Ground state of 6 logarithmic charges on the half-line x > −2 beside 2 fixed charges

6 classical unit charges move on the half-line x > −2, with the pair energy −ln|x − x′|. Each also has the energy U(x) = (1/2)x − ln|x + 2| − (3/2) ln|x|, from a uniform field, a charge 1 fixed at −2 and a charge 3/2 fixed at 0. Find the lowest energy E₀, and how many charges lie on each side of 0.

Bounds, including the cost of any other n, are rounded outwards (lower ones down, upper ones up). Gaps come from the printed bounds.

With the order fixed, and the number n of charges left of 0, every term is convex, so the energy lies above its tangent plane and a stationary point is that sector's minimum. Following Stieltjes, let y = Π(x − x_i). The force on x_i from the other mobile charges is y″/(2y′), and must equal U′ = 1/2 − 1/(x + 2) − (3/2)/x. So (x² + 2x)y″ + (−x² + 3x + 6)y′ vanishes at all 6 zeros of y, and is a multiple of y. The leading power fixes the factor as −6x + λ, with λ still free.

Moving −6xy to the left leaves a tridiagonal eigenvalue problem for λ:
1 ↦ 6x
x ↦ 5x² + 3x + 6
x² ↦ 4x³ + 8x² + 16x
x³ ↦ 3x⁴ + 15x³ + 30x²
x⁴ ↦ 2x⁵ + 24x⁴ + 48x³
x⁵ ↦ x⁶ + 35x⁵ + 70x⁴
x⁶ ↦ 48x⁶ + 96x⁵
The leading minors of λ minus this matrix, by the three-term recursion, are
λ
λ² − 3λ − 36
λ³ − 11λ² − 92λ + 288
λ⁴ − 26λ³ − 47λ² + 2028λ
λ⁵ − 50λ⁴ + 433λ³ + 4740λ² − 35424λ − 41472
λ⁶ − 85λ⁵ + 2043λ⁴ − 6775λ³ − 194744λ² + 914448λ + 1451520
λ⁷ − 133λ⁶ + 6027λ⁵ − 100039λ⁴ + 88888λ³ + 9807120λ² − 39041280λ − 65691648

The last has 7 real roots. Each gives a y with a different n, as isolating its zeros in interval arithmetic shows, so every sector is covered. Σx and E use the unrounded zeros.
λ | Σx | zeros | n | E, at least
−8.777 | 56.777 | 1.294, 3.259, 6.015, 9.714, 14.689, 21.806 | 0 | −32.4013
−1.282 | 49.282 | −1.525, 2.283, 5.072, 8.787, 13.771, 20.894 | 1 | −34.310545
6.468 | 41.532 | −1.691, −0.998, 3.896, 7.709, 12.734, 19.882 | 2 | −33.1896
15.624 | 32.376 | −1.779, −1.29, −0.637, 6.161, 11.35, 18.571 | 3 | −28.9904
26.654 | 21.346 | −1.835, −1.468, −0.962, −0.427, 9.282, 16.754 | 4 | −21.3371
39.658 | 8.342 | −1.872, −1.587, −1.184, −0.726, −0.304, 14.014 | 5 | −9.7725
54.655 | −6.655 | −1.899, −1.671, −1.343, −0.955, −0.561, −0.227 | 6 | 6.2248
Each sector attains its E, so −34.310545 ≤ E₀ ≤ −34.310544, with n = 1. Any other n costs at least 1.1 more. For n = 1, y ≈ x⁶ − 49.28x⁵ + 846.0x⁴ − 5980x³ + 14189x² + 9539x − 44644.

Cluster bounds, for comparison. Averaging over all subsets of m charges, E is 30/(m(m − 1)) times the mean energy of a subset in the weaker field tU, with t = (m − 1)/5. The same equation gives a subset's minimum. The last column is the gap per pair, relative to the unit coupling.
m | t | best positions | minimum | factor | lower bound | gap
2 | 1/5 | −1.461, 13.789 | −2.82093 | 15 | −42.314 | 53%
3 | 2/5 | −1.495, 5.851, 17.008 | −7.78173 | 5 | −38.909 | 31%
4 | 3/5 | −1.511, 3.723, 9.555, 18.82 | −14.73384 | 5/2 | −36.835 | 17%
5 | 4/5 | −1.52, 2.792, 6.607, 12.006, 20.023 | −23.59143 | 3/2 | −35.388 | 7.2%